The best shape of cluster for the ionic t–V model on the rectangular lattice at n = 1/4

Spinless fermions move on an infinite two-dimensional lattice with sites A and B in each cell. Each cell's bonds, with the far end's cell offset in brackets, are of two types:
  α (chains): A–B, B–A(1,1), with t = 1, V = −1
  β (between chains): B–A(1,0), B–A(0,1), with t = 0.5, V = −0.5
Each site has four bonds.

  H = Σ_bonds [−t T_ij + V n_i n_j] + Σ_sites ε n_i,

with T_ij = c†_i c_j + h.c. and n_i = c†_i c_i. Here ε = 0.25 on A; ε = −0.25 on B. There are n = 1/4 fermions per site, or 1/2 per cell, and e is the ground-state energy per site.

Which of these clusters of six sites gives the highest lower bound on e? Sites are named by position, so B10 is site B of cell (1,0).
  (a) B01 A02 B02 B10 A11 A20
  (b) B02 A03 B10 A11 B11 A12
  (c) A01 B01 B10 A11 B11 A20
  (d) B01 B10 A11 B11 A22 B22
  (e) A00 B00 A01 A10 A11 B11
  (f) B00 B01 B02 A11 B11 A12
  (g) A00 B00 A01 B01 A11 A12
  (h) B00 A01 B01 A10 B10 A11
  (i) B00 A01 B01 A11 B11 A12

Bounds are rounded outwards (lower ones down, upper ones up). Gaps come from the printed numbers.

Averaging a ground state over the lattice's symmetries keeps its energy and gives equivalent terms equal means. So if a cluster operator h has the same total coefficient, for each type of term, as one cell of H − μ Σ n_i, then 2e − 0.5μ = ⟨h⟩, which is at least the lowest level λ of h over all sectors of particle number. Each bound has its own best μ, and a cluster's means refer to a mixture of the lowest states of h with the right density. A cell has two α bonds and two β bonds, so with the sites numbered as listed, equal weights are:
cluster | bonds | shape | weight of a bond (α, β) | of a site (A, B)
(a) | α 23, β 12 15 45 46 | path | 2, 1/2 | 1/3, 1/3
(b) | α 45, β 12 16 34 56 | path | 2, 1/2 | 1/3, 1/3
(c) | α 12 45, β 24 34 36 | tree | 1, 2/3 | 1/3, 1/3
(d) | α 34 45 56, β 13 23 | tree | 2/3, 1 | 1/2, 1/4
(e) | α 12 25 56, β 23 24 | tree | 2/3, 1 | 1/4, 1/2
(f) | α 14 26 45, β 24 36 56 | 4-ring, two dangling sites | 2/3, 2/3 | 1/2, 1/4
(g) | α 12 25 34 46, β 23 45 | 4-ring, two dangling sites | 1/2, 1 | 1/4, 1/2
(h) | α 16 23 45, β 12 14 36 56 | two 4-rings | 2/3, 1/2 | 1/3, 1/3
(i) | α 14 23 36 45, β 12 34 56 | two 4-rings | 1/2, 2/3 | 1/3, 1/3

Upper bounds come from trial states. Uncorrelated sites, filled at random so as to minimize just the on-site terms, have energy −0.0625. A Hartree–Fock state with about equal densities on equivalent sites gives e ≤ −0.5624. Separate strips holding 5/6 of the bonds, in matrix-product states of bond dimension 50, give e ≤ −0.5453. A gap is the distance from a lower bound to −0.5624, relative to the energy −0.0625 + 0.5624 = 0.4999 gained over the uncorrelated sites.

Each bound is at its best μ. N lists the particle numbers in one optimal mixture, with uncertified probabilities.
cluster | equal weights | optimized weights | gap | N | seconds
(a) | −1.1239 | −0.7359 | 35% | 1 (0.50), 2 (0.50) | <0.1
(b) | −1.1225 | −0.7323 | 34% | 1 (0.50), 2 (0.50) | <0.1
(c) | −0.8542 | −0.7156 | 31% | 1 (0.503), 2 (0.493), others (0.004) | <0.1
(d) | −0.7474 | −0.7019 | 28% | 1 (0.48), 2 (0.52) | <0.1
(e) | −0.7826 | −0.6837 | 24% | 1 (0.65), 2 (0.33), 4 (0.02) | <0.1
(f) | −0.7125 | −0.6852 | 25% | 1 (0.498), 2 (0.498), others (0.004) | 0.1
(g) | −0.6933 | −0.6869 | 25% | 1 (0.58), 2 (0.42) | <0.1
(h) | −0.6975 | −0.6964 | 27% | 1 (0.50), 2 (0.50) | <0.1
(i) | −0.6770 | −0.6536 | 18% | 1 (0.75), 3 (0.25) | <0.1

Cluster (i) is best either way. Reweighting helps (b) most, by 0.3902.

The weights of (a), at μ = −2.78, round to
  h = −2 T_23 − 0.42 T_12 − 0.26 T_15 − 0.23 T_45 − 0.09 T_46 − 2 n_2 n_3 − 0.72 n_1 n_2 − 0.04 n_1 n_5 − 0.16 n_4 n_5 − 0.08 n_4 n_6 + 2.54 n_2 + 0.41 n_5 + 0.08 n_6 + 0.51 n_1 + 1.79 n_3 + 0.23 n_4.
With 0, 1, 2, … fermions the lowest levels are about 0.00, −0.083, −0.081, −0.01, 0.19, 0.71, 2.56. The proved minimum gives e ≥ [−0.0831 − 2.78 × 0.5]/2 ≥ −0.7366. A separate certificate, not shown, has less rounded coefficients, and its own minimum over all particle numbers gives −0.7359.

The weights of (e), at μ = −1.96, round to
  h = −0.49 T_12 − 0.94 T_25 − 0.57 T_56 − (T_23 + T_24)/2 − 0.7 n_1 n_2 − 0.82 n_2 n_5 − 0.48 n_5 n_6 − (n_2 n_3 + n_2 n_4)/2 + 0.29 n_1 + 0.5(n_3 + n_4)/2 + 1.42 n_5 + 1.41 n_2 + 0.3 n_6.
The levels are about 0.00, −0.388, −0.386, −0.367, −0.385, −0.06, 0.92. The proved minimum gives e ≥ [−0.3884 − 1.96 × 0.5]/2 = −0.6842. A separate certificate with less rounded coefficients gives −0.6837.

For (i), at μ = −1.82, h is the sum over rows of the coefficient times the average of the operators.
operators | equal share | mean at equal shares (uncertified) | optimized coefficient, rounded
T_ij on α bonds, total −2:
  T_14, T_45 | 1/2 | 0.44 | −1.1
  T_23, T_36 | 1/2 | 0.43 | −0.9
T_ij on β bonds, total −1:
  T_12, T_56 | 2/3 | 0.30 | −0.34
  T_34 | 1/3 | 0.40 | −0.66
n_i n_j on α bonds, total −2:
  n_1 n_4, n_4 n_5 | 1/2 | 0.05 | −1.09
  n_2 n_3, n_3 n_6 | 1/2 | 0.04 | −0.91
n_i n_j on β bonds, total −1:
  n_1 n_2, n_5 n_6 | 2/3 | 0.05 | 0.19
  n_3 n_4 | 1/3 | 0.09 | −1.19
n_i on A, total 2.07:
  n_2, n_6 | 2/3 | 0.19 | 0.59
  n_4 | 1/3 | 0.31 | 1.48
n_i on B, total 1.57:
  n_1, n_5 | 2/3 | 0.23 | 0.56
  n_3 | 1/3 | 0.36 | 1.01
The levels are about 0.00, −0.397, −0.389, −0.397, −0.16, 0.02, 0.64. The proved minimum gives e ≥ [−0.3972 − 1.82 × 0.5]/2 = −0.6536. Equal weights let ⟨n_3⟩ exceed ⟨n_1⟩ by 0.13, and the optimum brings both to about 0.27.

The gap 0.0912 of (i) splits among the terms of H by the difference of their uncertified means:
term | coefficient per site | mean in the bound | in the best trial state | part of the gap
T_ij on α bonds | −1 | 0.4158 | 0.3835 | 0.0323
T_ij on β bonds | −0.5 | 0.3322 | 0.2483 | 0.0420
n_i n_j on α bonds | −1 | 0.0356 | 0.0250 | 0.0106
n_i n_j on β bonds | −0.5 | 0.0609 | 0.0464 | 0.0073
n_i on A | 0.125 | 0.2277 | 0.2236 | −0.0005
n_i on B | −0.125 | 0.2723 | 0.2764 | −0.0005

Two shapes can share H, each adding its own λ. Pairing (i) with (a), (b), (c), (d), (e), (f), (g) or (h) gains nothing at this precision.

Result: −0.6536 ≤ e ≤ −0.5624, a gap of 18%. The lower bound comes from cluster (i), as worked above.

With V set to zero, the optimized bounds become (a) −0.7288, (b) −0.7235, (c) −0.7025, (d) −0.6802, (e) −0.6625, (f) −0.6630, (g) −0.6635, (h) −0.6797 and (i) −0.6068, so the lead is unchanged.